From DQ towards DQG, one inequality at a time: the formylperoxy radical (OOCHO), (7e, 5o)

The model geometry is planar Cs, with these bond lengths in Å: O1–O2 1.30; C–O2 1.40; C–O3 1.18; C–H 1.10. Angles: O3–C–O2 125°, O1–O2–C 114°, H–C–O2 106°. Dihedral: O3–C–O2–O1 0°. H is the Coulomb Hamiltonian of 7 electrons in the 5 natural orbitals of a ²A″ CASSCF/cc-pVDZ solution, with 12 inner orbitals (12 a′) kept full. This finite model is defined by its integrals in double precision, and its lower bounds say nothing about the continuum.

Orbitals (Cs labels; main atomic weights):
1 (a″): π(O1–O2, C–O2); O2 2p 85%, O1 2p 10%
2 (a′): nonbonding; O3 2s 40%, O3 2p 38%
3 (a″): π(C–O3); O3 2p 65%, C 2p 33%
4 (a″): O1 2pπ
5 (a″): π*(C–O3); C 2p 59%, O3 2p 33%

The determinant Φ with occupations |22210⟩ and unpaired spins up lies at −262.9196 hartree. E is H's lowest doublet eigenvalue, in millihartree (mEh) from there, and −E will be called the correlation energy. Starting from the DQ lower bound, how much does each short violated inequality of type G buy?

Energy bounds are rounded outwards (lower ones down, upper ones up). The gaps and percentages that follow come from the printed numbers.

⟨H⟩ is linear in the one- and two-electron density matrices (the moments), so its minimum under conditions that every state obeys is a lower bound, here certified in interval arithmetic. The minimizing moments are called the optimum. With annihilators a, occupations n = a†a and their total N, ⟨B†B⟩ ≥ 0 for any linear combination B of monomials aa (D), a†a† (Q) or a†a (G). With S_z = S = 1/2, the sum rules are ⟨X(N↑ − 4)⟩ = ⟨X(N↓ − 3)⟩ = ⟨XS₊⟩ = 0 for X = 1 or a†a.

Full CI (24 ²A″ functions) gives a state Ψ with the leading weights |22210⟩ 0.967, |22012⟩ 0.030, |20212⟩ 0.0011, |22021⟩ 0.00076, |02221⟩ 0.00024, |22102⟩ 0.00024 and occupations 1.999, 1.998, 1.938, 1.001, 0.065. Ψ proves E ≤ −35.0558 and is numerically exact, so a lower bound's gap to that is its own slack. DQ gives E ≥ −37.28, a gap of 6.3% of the correlation energy, and DQG gives E ≥ −35.0718 (0.046%, in 0.08 s). Each step below finds a few monomials that expose a violation in the last optimum, imposes the condition on all their combinations (a small block of its matrix), and minimizes again. Progress is given as a share of the way from DQ to DQG. Moments are uncertified, and those of the DQ optimum include the occupations 1.994, 1.997, 1.937, 1.006, 0.066.

Step 1. The optimum violates G on orbitals 1 [π(O1–O2, C–O2)], 3 [π(C–O3)], 4 [O1 2pπ] and 5 [π*(C–O3)]. Take B₁ = a†₅↓a₃↓, B₂ = a†₃↑a₅↑ and B₃ = a†₁↓a₄↓.
rounded mean of | Ψ | DQ
B₁†B₁ = n₃↓(1−n₅↓) = n₃↓ − n₃↓n₅↓ | 0.967 | 0.967
B₂†B₂ = (1−n₃↑)n₅↑ = n₅↑ − n₃↑n₅↑ | 0.031 | 0.031
B₃†B₃ = (1−n₁↓)n₄↓ = n₄↓ − n₁↓n₄↓ | 0.000 | 0.005
B₁†B₂ = a†₃↓a₅↓a†₃↑a₅↑ = a†₃↑a†₃↓a₅↓a₅↑ | −0.171 | −0.172
B₁†B₃ = a†₃↓a₅↓a†₁↓a₄↓ = a†₁↓a†₃↓a₅↓a₄↓ | −0.010 | −0.071
B₂†B₃ = a†₅↑a₃↑a†₁↓a₄↓ = −a†₁↓a†₅↑a₄↓a₃↑ | 0.002 | −0.002
For B = B₁ + 3B₂ + 3B₃, the last column gives ⟨B†B⟩ = 0.967 + 9×0.031 + 9×0.005 − 6×0.172 − 6×0.071 − 18×0.002 = −0.203, against 0.196 in Ψ. Then E ≥ −36.45, up by 0.83, and 38% of the way.

Step 2. The optimum violates G on orbitals 1 [π(O1–O2, C–O2)], 3 [π(C–O3)], 4 [O1 2pπ] and 5 [π*(C–O3)]. Take B₁ = a†₅↑a₃↑, B₂ = a†₃↓a₅↓ and B₃ = a†₁↓a₄↓.
rounded mean of | Ψ | after step 1
B₁†B₁ = n₃↑(1−n₅↑) = n₃↑ − n₃↑n₅↑ | 0.967 | 0.966
B₂†B₂ = (1−n₃↓)n₅↓ = n₅↓ − n₃↓n₅↓ | 0.031 | 0.030
B₃†B₃ = (1−n₁↓)n₄↓ = n₄↓ − n₁↓n₄↓ | 0.000 | 0.004
B₁†B₂ = a†₃↑a₅↑a†₃↓a₅↓ = a†₃↑a†₃↓a₅↓a₅↑ | −0.171 | −0.171
B₁†B₃ = a†₃↑a₅↑a†₁↓a₄↓ = a†₁↓a†₃↑a₅↑a₄↓ | −0.011 | −0.044
B₂†B₃ = a†₅↓a₃↓a†₁↓a₄↓ = −a†₁↓a†₅↓a₄↓a₃↓ | 0.002 | −0.006
For B = B₁ + 4B₂ + 4B₃, the last column gives ⟨B†B⟩ = 0.966 + 16×0.030 + 16×0.004 − 8×0.171 − 8×0.044 − 32×0.006 = −0.402, against 0.071 in Ψ. Then E ≥ −36.09, up by 0.36, and 54% of the way.

Step 3. The optimum violates G on orbitals 1 [π(O1–O2, C–O2)], 3 [π(C–O3)], 4 [O1 2pπ] and 5 [π*(C–O3)]. Take B₁ = a†₅↑a₃↓, B₂ = a†₃↑a₅↓ and B₃ = a†₁↑a₄↓.
rounded mean of | Ψ | after step 2
B₁†B₁ = n₃↓(1−n₅↑) = n₃↓ − n₃↓n₅↑ | 0.9668 | 0.9666
B₂†B₂ = (1−n₃↑)n₅↓ = n₅↓ − n₃↑n₅↓ | 0.0301 | 0.0300
B₃†B₃ = (1−n₁↑)n₄↓ = n₄↓ − n₁↑n₄↓ | 0.0003 | 0.0005
B₁†B₂ = a†₃↓a₅↑a†₃↑a₅↓ = −a†₃↑a†₃↓a₅↓a₅↑ | 0.1707 | 0.1699
B₁†B₃ = a†₃↓a₅↑a†₁↑a₄↓ = a†₁↑a†₃↓a₅↑a₄↓ | 0.0013 | −0.0070
B₂†B₃ = a†₅↓a₃↑a†₁↑a₄↓ = −a†₁↑a†₅↓a₄↓a₃↑ | 0.0002 | 0.0012
For B = B₁ − 5B₂ + 5B₃, the last column gives ⟨B†B⟩ = 0.9666 + 25×0.0300 + 25×0.0005 − 10×0.1699 − 10×0.0070 − 50×0.0012 = −0.0999, against 0.0228 in Ψ. Then E ≥ −36.04, up by 0.05, and 56% of the way.

Step 4. The optimum violates G on orbitals 1 [π(O1–O2, C–O2)], 4 [O1 2pπ] and 5 [π*(C–O3)]. Take B₁ = a†₁↑a₄↓ and B₂ = a†₅↑a₅↓.
rounded mean of | Ψ | after step 3
B₁†B₁ = (1−n₁↑)n₄↓ = n₄↓ − n₁↑n₄↓ | 0.0003 | 0.0006
B₂†B₂ = (1−n₅↑)n₅↓ = n₅↓ − n₅↑n₅↓ | 0.0001 | −0.0002
B₁†B₂ = a†₄↓a₁↑a†₅↑a₅↓ = a†₄↓a†₅↑a₅↓a₁↑ | 0.0000 | −0.0017
The last column's −0.0002 for B₂ is already impossible, and the cross term makes it worse. For B = B₁ + B₂, ⟨B†B⟩ = 0.0006 − 0.0002 − 2×0.0017 = −0.0030, against 0.0004 in Ψ. Then E ≥ −36.01, up by 0.03, and 58% of the way.

Step 5. The optimum violates G on orbitals 1 [π(O1–O2, C–O2)], 4 [O1 2pπ] and 5 [π*(C–O3)]. Take B₁ = n₅↑, B₂ = n₅↓ and B₃ = a†₁↓a₄↓.
rounded mean of | Ψ | after step 4
B₁†B₁ = n₅↑ | 0.0330 | 0.0333
B₂†B₂ = n₅↓ | 0.0319 | 0.0318
B₃†B₃ = (1−n₁↓)n₄↓ = n₄↓ − n₁↓n₄↓ | 0.0005 | 0.0025
B₁†B₂ = n₅↑n₅↓ | 0.0317 | 0.0318
B₁†B₃ = n₅↑a†₁↓a₄↓ | −0.0004 | −0.0001
B₂†B₃ = n₅↓a†₁↓a₄↓ | −0.0006 | −0.0050
For B = B₁ − B₂ − B₃, the last column gives ⟨B†B⟩ = 0.0333 + 0.0318 + 0.0025 − 2×0.0318 + 2×0.0001 − 2×0.0050 = −0.0058, against 0.0016 in Ψ. Then E ≥ −35.99, up by 0.02, and 58% of the way.

Step 6. The optimum violates G on orbital 2 [nonbonding]. For B = a†₂↑a₂↓, B†B = (1−n₂↑)n₂↓ = n₂↓ − n₂↑n₂↓ has the rounded mean 0.0000 in Ψ, but −0.0003 in that optimum. Then E ≥ −35.91, up by 0.08, and 62% of the way.

Step 7. The optimum violates G on orbitals 4 [O1 2pπ] and 5 [π*(C–O3)]. Take B₁ = a†₅↑a₄↓ and B₂ = a†₅↑a₅↓.
rounded mean of | Ψ | after step 6
B₁†B₁ = n₄↓(1−n₅↑) = n₄↓ − n₄↓n₅↑ | 0.00011 | 0.00093
B₂†B₂ = (1−n₅↑)n₅↓ = n₅↓ − n₅↑n₅↓ | 0.00012 | 0.00000
B₁†B₂ = (1 − n₅↑)a†₄↓a₅↓ | −0.00001 | 0.00072
In the last column B₂ has a mean square of about zero, which by Cauchy–Schwarz leaves no room for such a cross term. For B = B₁ − B₂, ⟨B†B⟩ = 0.00093 + 0.00000 − 2×0.00072 = −0.00051, against 0.00025 in Ψ. Then E ≥ −35.90, up by 0.01, and 62% of the way.

Step 8. The optimum violates G on orbitals 1 [π(O1–O2, C–O2)], 3 [π(C–O3)] and 4 [O1 2pπ]. Take B₁ = a†₄↑a₁↓ and B₂ = a†₃↑a₃↓.
rounded mean of | Ψ | after step 7
B₁†B₁ = n₁↓(1−n₄↑) = n₁↓ − n₁↓n₄↑ | 0.00035 | 0.00058
B₂†B₂ = (1−n₃↑)n₃↓ = n₃↓ − n₃↑n₃↓ | 0.00015 | 0.00001
B₁†B₂ = a†₁↓a₄↑a†₃↑a₃↓ = −a†₁↓a†₃↑a₄↑a₃↓ | 0.00010 | 0.00050
In the last column the cross term's size exceeds the Cauchy–Schwarz limit √(0.00058×0.00001) = 0.00008. For B = B₁ − B₂, ⟨B†B⟩ = 0.00058 + 0.00001 − 2×0.00050 = −0.00041, against 0.00030 in Ψ. Then E ≥ −35.89, up by 0.01, and 63% of the way.

Step 9. The optimum violates G on orbitals 1 [π(O1–O2, C–O2)], 3 [π(C–O3)], 4 [O1 2pπ] and 5 [π*(C–O3)]. Take B₁ = a†₅↑a₁↓, B₂ = a†₃↑a₄↓ and B₃ = a†₄↑a₅↓.
rounded mean of | Ψ | after step 8
B₁†B₁ = n₁↓(1−n₅↑) = n₁↓ − n₁↓n₅↑ | 0.96686 | 0.96541
B₂†B₂ = (1−n₃↑)n₄↓ = n₄↓ − n₃↑n₄↓ | 0.00090 | 0.00158
B₃†B₃ = (1−n₄↑)n₅↓ = n₅↓ − n₄↑n₅↓ | 0.00028 | 0.00001
B₁†B₂ = a†₁↓a₅↑a†₃↑a₄↓ = −a†₁↓a†₃↑a₅↑a₄↓ | 0.01110 | 0.02857
B₁†B₃ = a†₁↓a₅↑a†₄↑a₅↓ = a†₁↓a†₄↑a₅↓a₅↑ | 0.00618 | 0.01086
B₂†B₃ = a†₄↓a₃↑a†₄↑a₅↓ = −a†₄↑a†₄↓a₅↓a₃↑ | −0.00035 | −0.00041
For B = B₁ − 13B₂ − 22B₃, the last column gives ⟨B†B⟩ = 0.96541 + 169×0.00158 + 484×0.00001 − 26×0.02857 − 44×0.01086 − 572×0.00041 = −0.21791, against 0.49376 in Ψ. Then E ≥ −35.85, up by 0.04, and 65% of the way.

Step 10. The optimum violates G on orbitals 1 [π(O1–O2, C–O2)], 3 [π(C–O3)], 4 [O1 2pπ] and 5 [π*(C–O3)]. Take B₁ = a†₃↑a₁↓, B₂ = a†₅↑a₄↓ and B₃ = a†₄↑a₄↓.
rounded mean of | Ψ | after step 9
B₁†B₁ = n₁↓(1−n₃↑) = n₁↓ − n₁↓n₃↑ | 0.03091 | 0.03017
B₂†B₂ = n₄↓(1−n₅↑) = n₄↓ − n₄↓n₅↑ | 0.00011 | 0.00089
B₃†B₃ = (1−n₄↑)n₄↓ = n₄↓ − n₄↑n₄↓ | 0.00009 | 0.00053
B₁†B₂ = a†₁↓a₃↑a†₅↑a₄↓ = a†₁↓a†₅↑a₄↓a₃↑ | −0.00173 | −0.00474
B₁†B₃ = a†₁↓a₃↑a†₄↑a₄↓ = a†₁↓a†₄↑a₄↓a₃↑ | 0.00001 | −0.00018
B₂†B₃ = −n₄↓a†₄↑a₅↑ | 0.00003 | −0.00066
For B = B₁ + 5B₂ + 4B₃, the last column gives ⟨B†B⟩ = 0.03017 + 25×0.00089 + 16×0.00053 − 10×0.00474 − 8×0.00018 − 40×0.00066 = −0.01434, against 0.01908 in Ψ. Then E ≥ −35.83, up by 0.02, and 66% of the way.

Some later steps, taken in the same way:
step | type | the block's lowest eigenvalue | E ≥ | of the way | gap over −E
15 | G | −0.00020 | −35.73 | 70% | 1.9%
20 | G | −0.00036 | −35.66 | 73% | 1.7%
30 | G | −0.00012 | −35.55 | 78% | 1.4%
40 | G | −0.000040 | −35.53 | 79% | 1.4%

At step 10, withdrawing the block of step 1, 2, 3, 4, 5, 6, 7, 8, 9 or 10 would cost 0.69, 0.29, 0.04, 0.01, 0.01, 0.10, 0.02, 0.03, 0.06 or 0.02 mEh. After step 40, the whole matrix still has an eigenvalue of −0.0026 in G.